Temple's inequality for a Coulomb-plus-linear potential in three dimensions

(a) A particle in three dimensions has H = −∇² + V with V = r/4 − 1/r (ħ²/2m = 1). E₀ is its lowest energy with angular momentum ℓ = 1. Enclose E₀ from the mean and variance of H in simple states, with a proved bound on the next level.
(b) As in (a), with V = 4r − 1/r.

Bounds are rounded outwards (lower ones down, upper ones up), ρ is rounded down, and energy variances are rounded up. Gaps and percentages come from the rounded numbers as printed.

(a) Writing ψ = rYf(r), with Y a spherical harmonic, makes f a radial function in 5 dimensions, with ∇²f = f″ + 4f′/r and weight r⁴.

Let E₁ be the next level in this sector. The Coulomb potential V₀ = −4/r has levels eₙ = −4/(n + 2)². Since
  r(V − V₀ − 12/7) = r²/4 − 12r/7 + 3 = (1/4)(r − 24/7)² + 3/49 ≥ 0
min–max gives E₁ ≥ −4/9 + 12/7 = 80/63.

If E₁ ≥ ρ, then (H − E₀)(H − ρ) ≥ 0, so a state of mean energy η < ρ and variance σ² gives Temple's bounds η − σ²/(ρ − η) ≤ E₀ ≤ η. Take ρ = 19/15.

For f = φ = e^(−3r/4), (H + 9/16)f = (r/4 + 2/r)φ. Averaging over the normalized φ², ⟨rⁿ⁺¹⟩/⟨rⁿ⟩ = 2(n + 5)/3, so ⟨1/r²⟩ = 3/16, ⟨1/r⟩ = 3/8, ⟨r⟩ = 10/3 and ⟨r²⟩ = 40/3. Then
  (f, (H + 9/16)f) = ⟨r/4 + 2/r⟩ = 5/6 + 3/4 = 19/12
  ‖(H + 9/16)f‖² = ⟨r²/16 + 1 + 4/r²⟩ = 5/6 + 1 + 3/4 = 31/12
so η = −9/16 + 19/12 = 49/48 and σ² = 31/12 − (19/12)² = 11/144. Thus E₀ ≥ 49/48 − (11/144)/(19/15 − 49/48) = 2011/2832 > 0.710.

For f = (1 + 2r)φ with φ = e^(−r), (H − 1)f = (r²/2 − 15r/4 + 8 − 5/r)φ. Averaging over the normalized φ², ⟨rⁿ⁺¹⟩/⟨rⁿ⟩ = (n + 5)/2, so ⟨1/r²⟩ = 1/3, ⟨1/r⟩ = 1/2, ⟨r⟩ = 5/2, ⟨r²⟩ = 15/2, ⟨r³⟩ = 105/4 and ⟨r⁴⟩ = 105. Then
  ‖f‖² = ⟨4r² + 4r + 1⟩ = 30 + 10 + 1 = 41
  (f, (H − 1)f) = ⟨r³ − 7r² + 49r/4 − 2 − 5/r⟩ = 105/4 − 105/2 + 245/8 − 2 − 5/2 = −1/8
  ‖(H − 1)f‖² = ⟨r⁴/4 − 15r³/4 + 353r²/16 − 65r + 203/2 − 80/r + 25/r²⟩ = 105/4 − 1575/16 + 5295/32 − 325/2 + 203/2 − 40 + 25/3 = 59/96
so η = 1 + (−1/8)/41 = 327/328 and σ² = (59/96)/41 − (1/328)² < 0.015. Thus E₀ ≥ 327/328 − 0.015/(19/15 − 327/328) > 0.941.

So 0.941 ≤ E₀ ≤ 0.997, a gap of 9.7% of the kinetic energy (0.578). Numerically (uncertified) E₀ ≈ 0.9871. On the same scale the lower bounds 0.710 and 0.941 miss it by 48% and 8.0%, and the upper bounds 1.021 and 0.997 by 5.9% and 1.7%. With the numerical E₁ ≈ 1.668 for ρ, the last state would give about 0.9746 (uncertified).

(b) The Coulomb potential V₀ = −12/r has levels eₙ = −36/(n + 2)². Since
  r(V − V₀ − 53/4) = 4r² − 53r/4 + 11 = 4(r − 53/32)² + 7/256 ≥ 0
min–max gives E₁ ≥ −4 + 53/4 = 37/4.

Take ρ = 37/4.

For f = φ = e^(−3r/2), (H + 9/4)f = (4r + 5/r)φ. Averaging over the normalized φ², ⟨rⁿ⁺¹⟩/⟨rⁿ⟩ = (n + 5)/3, so ⟨1/r²⟩ = 3/4, ⟨1/r⟩ = 3/4, ⟨r⟩ = 5/3 and ⟨r²⟩ = 10/3. Then
  (f, (H + 9/4)f) = ⟨4r + 5/r⟩ = 20/3 + 15/4 = 125/12
  ‖(H + 9/4)f‖² = ⟨16r² + 40 + 25/r²⟩ = 160/3 + 40 + 75/4 = 1345/12
so η = −9/4 + 125/12 = 49/6 and σ² = 1345/12 − (125/12)² = 515/144. Thus E₀ ≥ 49/6 − (515/144)/(37/4 − 49/6) = 253/52 > 4.865.

For f = (1 + 5r)φ with φ = e^(−5r/2), (H − 8)f = (20r² − 269r/4 + 223/4 − 11/r)φ. Averaging over the normalized φ², ⟨rⁿ⁺¹⟩/⟨rⁿ⟩ = (n + 5)/5, so ⟨1/r²⟩ = 25/12, ⟨1/r⟩ = 5/4, ⟨r⟩ = 1, ⟨r²⟩ = 6/5, ⟨r³⟩ = 42/25 and ⟨r⁴⟩ = 336/125. Then
  ‖f‖² = ⟨25r² + 10r + 1⟩ = 30 + 10 + 1 = 41
  (f, (H − 8)f) = ⟨100r³ − 1265r²/4 + 423r/2 + 3/4 − 11/r⟩ = 168 − 759/2 + 423/2 + 3/4 − 55/4 = −13
  ‖(H − 8)f‖² = ⟨400r⁴ − 2690r³ + 108041r²/16 − 63507r/8 + 73401/16 − 2453/(2r) + 121/r²⟩ = 5376/5 − 22596/5 + 324123/40 − 63507/8 + 73401/16 − 12265/8 + 3025/12 = 6533/240
so η = 8 + (−13)/41 = 315/41 and σ² = (6533/240)/41 − (13/41)² < 0.564. Thus E₀ ≥ 315/41 − 0.564/(37/4 − 315/41) > 7.323.

For f = (1 + 2r + 6r²)φ with φ = e^(−3r), (H − 8)f = (24r³ − 94r² + 108r − 43 + 3/r)φ. Averaging over the normalized φ², ⟨rⁿ⁺¹⟩/⟨rⁿ⟩ = (n + 5)/6, so ⟨1/r²⟩ = 3, ⟨1/r⟩ = 3/2, ⟨r⟩ = 5/6, ⟨r²⟩ = 5/6, ⟨r³⟩ = 35/36, ⟨r⁴⟩ = 35/27, ⟨r⁵⟩ = 35/18 and ⟨r⁶⟩ = 175/54. Then
  ‖f‖² = ⟨36r⁴ + 24r³ + 16r² + 4r + 1⟩ = 140/3 + 70/3 + 40/3 + 10/3 + 1 = 263/3
  (f, (H − 8)f) = ⟨144r⁵ − 516r⁴ + 484r³ − 136r² + 40r − 37 + 3/r⟩ = 280 − 6020/9 + 4235/9 − 340/3 + 100/3 − 37 + 9/2 = −185/6
  ‖(H − 8)f‖² = ⟨576r⁶ − 4512r⁵ + 14020r⁴ − 22368r³ + 19892r² − 9852r + 2497 − 258/r + 9/r²⟩ = 5600/3 − 26320/3 + 490700/27 − 65240/3 + 49730/3 − 8210 + 2497 − 387 + 27 = 659/27
so η = 8 + (−185/6)/(263/3) = 4023/526 and σ² = (659/27)/(263/3) − (185/526)² < 0.155. Thus E₀ ≥ 4023/526 − 0.155/(37/4 − 4023/526) > 7.551.

So 7.551 ≤ E₀ ≤ 7.649, a gap of 3.1% of the kinetic energy (3.12). Numerically (uncertified) E₀ ≈ 7.6338. On the same scale the lower bounds 4.865, 7.323 and 7.551 miss it by 89%, 10% and 2.7%, and the upper bounds 8.167, 7.683 and 7.649 by 17%, 1.6% and 0.49%. With the numerical E₁ ≈ 11.64 for ρ, the last state would give about 7.6095 (uncertified).